Delsarte–Yudin and Cohn–Woo three-point bounds for 29 particles on the sphere S⁵ with the Riesz repulsion 1/√r

N = 29 classical particles lie on the unit sphere in ℝ⁶, and r is the chord between two. The energy E sums 1/√r over all 406 pairs, and E₀ is its minimum.

Bounds are rounded outwards (lower ones down, upper ones up). The percentages that pairs and triples leave or close come from the printed bounds.

With t = x·y = 1 − r²/2, a pair has f(t) = 1/(2 − 2t)^(1/4). The zonal polynomials of S⁵ are P₁ = t, P₂ = (6t² − 1)/5, P₃ = (8t³ − 3t)/5, P₄ = (80t⁴ − 48t² + 3)/35, P₅ = (24t⁵ − 20t³ + 3t)/7, … By the addition theorem, each structure factor S_k = 1 + (2/29) Σ_pairs P_k(t) is a sum of squares. For h = Σ c_k P_k,
E = 420.5 c₀ − 14.5 h(1) + Σ_pairs (f − h) + 14.5 Σ_(k≥1) c_k S_k,
so E₀ ≥ 420.5 c₀ − 14.5 h(1) if h ≤ f and c₁, c₂, … ≥ 0.

Where should h touch f? The uniform moments are ⟨t^j⟩ = 0, 1/6, 0, 1/16, 0, … If S₁ to S_m vanished, a particle's 28 partners would have Σ t^j = 29⟨t^j⟩ − 1 = −1, 23/6, −1, 13/16, −1, … up to j = m. Rule m, the Gauss or Radau quadrature for these sums, puts w partners at each root t of a polynomial. As f's derivatives are nonnegative, its Hermite interpolant there is an h ≤ f. Each has c_k ≥ 0, and proves E₀ ≥ 14.5 Σ w f. The last column is the rule's own 1 + Σ w P_(m+1)(t), which no real configuration can make negative. All entries are calculated from the unrounded t and w.
m | polynomial | t (w) | f(t) | lower bound | S_(m+1)
1 | 28t + 1 | −1/28 (28) | 0.8336 | 338.42 | −4.6
2 | (t + 1)(162t − 17) | −1 (3.56), 0.105 (24.44) | 0.7071, 0.8645 | 342.86 | −4.1
3 | 132t² + 30t − 17 | −0.490 (11.1), 0.263 (16.9) | 0.7611, 0.9075 | 344.876 | −0.21
4 | (t + 1)(136t² + 26t − 17) | −1 (0.21), −0.462 (11.35), 0.271 (16.44) | 0.7071, 0.7647, 0.9099 | 344.9262 | 2.0
At m = 5, 16t³ + 120t² + 24t − 15 has a root outside (−1, 1). Rule 4 has S₆ = 2.2, S₇ = −0.13, S₈ = 0.73, S₉ = 1.2, S₁₀ = 1.3. Imposing S_k ≥ 0 up to k = 18 gives 344.9277.

For an explicit h of degree 4, round the nodes to −1, −0.5, −0.5, 0.3, 0.3 (doubled where h is tangent). Calculated unrounded and shown to 5 decimals, f's divided differences are
order 0: 0.70711, 0.75984, 0.75984, 0.91932, 0.91932
order 1: 0.10546, 0.12664, 0.19936, 0.32833
order 2: 0.04236, 0.0909, 0.16121
order 3: 0.03734, 0.08789
order 4: 0.03889
h = 0.70711 + 0.10546(t + 1) + 0.04236(t + 1)(t + 0.5) + 0.03734(t + 1)(t + 0.5)² + 0.03889(t + 1)(t + 0.5)²(t − 0.3)
= 0.84016 + 0.21081t + 0.14231t² + 0.10345t³ + 0.03889t⁴
= 0.86631 + 0.2496 P₁ + 0.13804 P₂ + 0.06466 P₃ + 0.01701 P₄.
Here f − h = (t + 1)(t + 0.5)²(t − 0.3)² f⁽⁵⁾(ξ)/120 ≥ 0, h(1) = 1.3356 and E₀ ≥ 344.91.

Could real particles follow rule 4? Call its shells A, B, C. The polynomials ℓ_a = Σ ℓ_ak P_k that are 1 on shell a and 0 on the others are 0.0609 + 0.2796 P₁ + 1.2186 P₂, 0.2638 − 1.8502 P₁ − 2.114 P₂, 0.6753 + 1.5706 P₁ + 0.8953 P₂. Sums of their products would be uniform averages, so a pair in shell c, at t, would carry 29 Σ ℓ_ak ℓ_bk P_k(t)/n_k − ℓ_a(1)δ_bc − ℓ_b(1)δ_ac triangles with the other sides a and b, where n_k = 1, 6, 20 counts harmonics. The table uses the unrounded t and ℓ, and takes each triangle on one of its sides.
ab on c | Gram determinant | count
AA on A | −4 | −1.235
AB on A | −2.137 | 2.931
AC on A | −0.532 | −2.488
BB on A | −0.853 | −8.047
BC on A | −0.037 | 16.467
CC on A | −0.293 | 2.463
BB on B | 0.163 | 2.14
BC on B | 0.616 | 8.358
CC on B | 0.573 | 7.782
CC on C | 0.82 | 10.038
The count is negative for AA on A, AC on A and BB on A. The count is positive, although a negative determinant forbids the triangle, for AB on A, BC on A and CC on A.

For three distinct particles x, y, z let u = x·y, v = x·z, p = y·z − uv and q = (1 − u²)(1 − v²). The zonal polynomials of the azimuths about x become Q₀ = 1, Q₁ = p, Q₂ = (5p² − q)/4, Q₃ = (7p³ − 3pq)/4, Q₄ = (21p⁴ − 14p²q + q²)/8, Q₅ = (33p⁵ − 30p³q + 5pq²)/8, … Averaged over triples, M_k[i, j] = 27⟨u^i v^j Q_k⟩ + ⟨u^(i+j) (1 − u²)^k⟩ is positive semidefinite, by the same addition theorem, and the Gram determinant requires q ≥ p². A semidefinite program adds this up to total degree D, and interval arithmetic verifies its bound.
D | moments | nearest shells t (w) with w > 0.06, uncertified | lower bound | seconds
8 | 40 | −0.76 (0.9), −0.44 (10.8), 0.27 (16), 0.39 (0.3) | 344.9384 | 0.2
10 | 66 | −0.74 (1), −0.45 (10.2), −0.06 (0.8), 0.28 (15.9) | 344.9471 | 0.9
12 | 101 | −0.75 (0.2), −0.55 (6.1), −0.35 (5.3), 0.1 (1.6), 0.28 (14.8) | 344.9511 | 2.6
14 | 146 | −0.58 (4.5), −0.4 (6.2), −0.2 (1), 0.22 (6.8), 0.31 (9.4) | 344.9528 | 10
16 | 203 | …, −0.42 (5.6), −0.27 (2), 0.21 (4.6), 0.29 (11.3), 0.39 (0.3) | 344.9534 | 9.8

The best of 1000 numerical descents has, numerically, 10 kinds of site, with t from −0.753 to 0.471. Its verified energy gives 344.9534 ≤ E₀ ≤ 345.0187. Random positions average 354.054, so the correlation energy (the amount that the upper bound saves) is 9.035. Pairs alone leave 1.0% of the correlation energy. Triples close 11.8% of that at D = 8, 21.3% at D = 10, 25.7% at D = 12, 27.6% at D = 14 and 28.2% at D = 16, leaving 0.72%.

At D = 10 the gain over pairs (uncertified) falls to 88% without M₀, 15% without M₁, 35% without M₂ and 26% without M₃. It stays above 95% without any one of q ≥ p², M₄ and M₅. At D = 16, S₁ to S₈ are 0, 0.00012, 0, 0.011, 2.2, 1.8, 0.31, 0.63 in the relaxed optimum (where 0 means under 10⁻⁴) and 1.9×10⁻⁷, 0.0012, 0.026, 0.050, 2.2, 1.6, 0.33, 0.75 in the trial. On the trial, the certificate's slack comes from M₃ (33%), penalized triangles (22%), M₀ (16%), M₂ (14%), M₁ (10%) and smaller terms (5%). No pair's slack can exceed the gap, so interval bounds on it show that a ground state has every r ≥ 0.32.